Contact forces on a line: energy bounds for ABC with masses 1 : 4 : 1

Particles on a continuous line, at zero total momentum, have H = Σpᵢ²/2mᵢ − Σgᵢⱼ δ(xᵢ − xⱼ), with ħ = 1, masses m_A = 1, m_B = 4 and m_C = 1, and couplings g_AC = 2, g_BC = 2 and g_AB = 1, 2 or 5. Bound the bottom E of the spectrum of ABC, and test its stability.

Bounds given as decimals are rounded outwards (lower ones down, upper ones up), and decimal values of ε down. Percentages come from the printed numbers.

Pairs. If the kinetic energy is shared out as Σaᵢⱼpᵢⱼ², with pᵢⱼ conjugate to xᵢ − xⱼ, each attractive pair contributes at least −g²/4a. With μ the reduced mass, the naive a = 1/(4μ) drops the pairs' overall motion, and Hall and Post's a = (mᵢ + mⱼ)/(2μΣm) does not. Their optimized version also mixes spectators' momenta into each pᵢⱼ (particles are numbered alphabetically). Percentages are gaps to the best upper bound, relative to its size.
For g_AB = 1, the attractive pairs AB, AC and BC get a = (5/16, 1/2, 5/16) and E ≥ −4/5 − 2 − 16/5 = −6 (54%), or a = (25/48, 1/3, 25/48) and E ≥ −12/25 − 3 − 48/25 = −27/5 (38%). With p₁₂ = (p₁ − p₂)/2 − (2/9)p₃, p₁₃ = (p₁ − p₃)/2 − (5/42)p₂ and p₂₃ = (p₂ − p₃)/2 + (3/26)p₁, the shares can be a = (0.3004, 0.6511, 0.5073), rounded down, and E ≥ −4.340 (11%).
For g_AB = 2, the attractive pairs AB, AC and BC get a = (5/16, 1/2, 5/16) and E ≥ −16/5 − 2 − 16/5 = −42/5 (50%), or a = (25/48, 1/3, 25/48) and E ≥ −48/25 − 3 − 48/25 = −171/25 (22%). With p₁₂ = (p₁ − p₂)/2 − (3/14)p₃, p₁₃ = (p₁ − p₃)/2 and p₂₃ = (p₂ − p₃)/2 + (3/14)p₁, the shares can be a = (0.4537, 0.5370, 0.4537), rounded down, and E ≥ −6.271 (12%).
For g_AB = 5, the attractive pairs AB, AC and BC get a = (5/16, 1/2, 5/16) and E ≥ −20 − 2 − 16/5 = −126/5 (70%), or a = (25/48, 1/3, 25/48) and E ≥ −12 − 3 − 48/25 = −423/25 (14%). With p₁₂ = (p₁ − p₂)/2 − (3/13)p₃, p₁₃ = (p₁ − p₃)/2 + (9/37)p₂ and p₂₃ = (p₂ − p₃)/2 + (12/31)p₁, the shares can be a = (0.5941, 0.3975, 0.3622), rounded down, and E ≥ −15.80 (6.4%).

Orderings. Cut space into the orderings of the particles, and split each contact's g into shares y and y′ for the two orderings that meet there. In one ordering, give the particles numbers u that step up by y from left to right. Completing the squares |∂ᵢΨ + 2mᵢuᵢΨ|², with Σmu shifted to 0, absorbs those shares and leaves the energy ε = −2[Σmu² − (Σmu)²/Σm], so E ≥ min ε. One choice is y = g/2. Another is Barta's, 2mᵢuᵢ = −∂ᵢ ln ψ for ψ = exp(−Σκᵢⱼ|xᵢ − xⱼ|) with κ = μg, and then ε is ψ's local energy. Mirror images are counted together.
For g_AB = 1, κ = 4/5 (AB), 1 (AC) and 8/5 (BC).
ordering | ε for y = g/2 | 2mu from ψ | its ε
ABC | −29/12 | −9/5, −4/5, 13/5 | −127/25
ACB | −7 | −9/5, −3/5, 12/5 | −63/25
BAC | −11/3 | −12/5, −1/5, 13/5 | −103/25
Halving is limited by ACB, where u = (0, 1, 2) and E ≥ −2[17 − 9²/6] = −7 (79%). Barta's choice is limited by ABC, and gives E ≥ −127/25 (30%).
For g_AB = 2, κ = 8/5 (AB), 1 (AC) and 8/5 (BC).
ordering | ε for y = g/2 | 2mu from ψ | its ε
ABC | −4 | −13/5, 0, 13/5 | −169/25
ACB | −7 | −13/5, −3/5, 16/5 | −121/25
BAC | −7 | −16/5, 3/5, 13/5 | −121/25
Halving is limited by ACB, where u = (0, 1, 2) and E ≥ −2[17 − 9²/6] = −7 (25%). Barta's choice is limited by ABC, and gives E ≥ −169/25 (21%).
For g_AB = 5, κ = 4 (AB), 1 (AC) and 8/5 (BC).
ordering | ε for y = g/2 | 2mu from ψ | its ε
ABC | −55/4 | −5, 12/5, 13/5 | −83/5
ACB | −7 | −5, −3/5, 28/5 | −83/5
BAC | −25 | −28/5, 3, 13/5 | −59/5
Halving is limited by BAC, where u = (0, 5/2, 7/2) and E ≥ −2[37/2 − 6²/6] = −25 (68%). Barta's choice is limited by ABC, and gives E ≥ −83/5 (12%).

Best shares. Maximizing min ε, with y + y′ ≥ g at each contact, is a convex problem, whose solution is rounded here. The last column compares its multipliers with the orderings' probabilities in the best one-term trial state, each rounded so that they add up to 1. For g_AB = 1:
ordering | y | ε | probability
ABC | 0.727, 1.216 | −3.935 | 0.415 / 0.371
ACB | 0.705, 0.784 | −3.942 | 0.311 / 0.357
BAC | 0.273, 1.295 | −3.937 | 0.274 / 0.272
So E ≥ −3.942, and with six decimals in y, E ≥ −3.938 (0.92%, 0.05 s).
For g_AB = 2:
ordering | y | ε | probability
ABC | 1.185, 1.185 | −5.617 | 0.426 / 0.388
ACB | 1, 0.815 | −5.612 | 0.287 / 0.306
BAC | 0.815, 1 | −5.612 | 0.287 / 0.306
So E ≥ −5.617, and with six decimals in y, E ≥ −5.614 (0.30%, 0.01 s).
For g_AB = 5:
ordering | y | ε | probability
ABC | 2.61, 1.03 | −14.92 | 0.448 / 0.436
ACB | 2.06, 0.97 | −14.92 | 0.218 / 0.203
BAC | 2.39, −0.06 | −14.86 | 0.334 / 0.361
So E ≥ −14.92, and with six decimals in y, E ≥ −14.894 (0.30%, 0.01 s).

Upper bounds. The state exp(−Σ c × gap between neighbours) is continuous if each rate c depends only on the two groups that the gap separates, and an ordering then has weight Π1/c, as does its mirror image.
For g_AB = 1, ψ has c = 9/5 (A|BC), 12/5 (B|AC) and 13/5 (C|AB), and the weighted mean of its ε gives E ≤ −327/85. Rates (1.9, 2.6, 2.5) give −3.879, and a sum of six such terms gives −3.902 (0.6 s).
For g_AB = 2, ψ has c = 13/5 (A|BC), 16/5 (B|AC) and 13/5 (C|AB), and the weighted mean of its ε gives E ≤ −39/7. Rates (2.6, 3.3, 2.6) give −5.581, and a sum of six such terms gives −5.597 (0.5 s).
For g_AB = 5, ψ has c = 5 (A|BC), 28/5 (B|AC) and 13/5 (C|AB), and the weighted mean of its ε gives E ≤ −813/55. Rates (4.8, 5.8, 2.7) give −14.825, and a sum of six such terms gives −14.849 (1.0 s).

Result. The same method bounds the fragments, whose energies are the break-up thresholds. For g_AB = 1, −3.938 ≤ E ≤ −3.902. The thresholds obey E(BC) ≥ −8/5, E(AC) ≥ −1 and E(AB) ≥ −2/5, so ABC is stable by at least 2.3. For g_AB = 2, −5.614 ≤ E ≤ −5.597. The thresholds obey E(AB) ≥ −8/5, E(BC) ≥ −8/5 and E(AC) ≥ −1, so ABC is stable by at least 3.9. For g_AB = 5, −14.894 ≤ E ≤ −14.849. The thresholds obey E(AB) ≥ −10, E(BC) ≥ −8/5 and E(AC) ≥ −1, so ABC is stable by at least 4.8.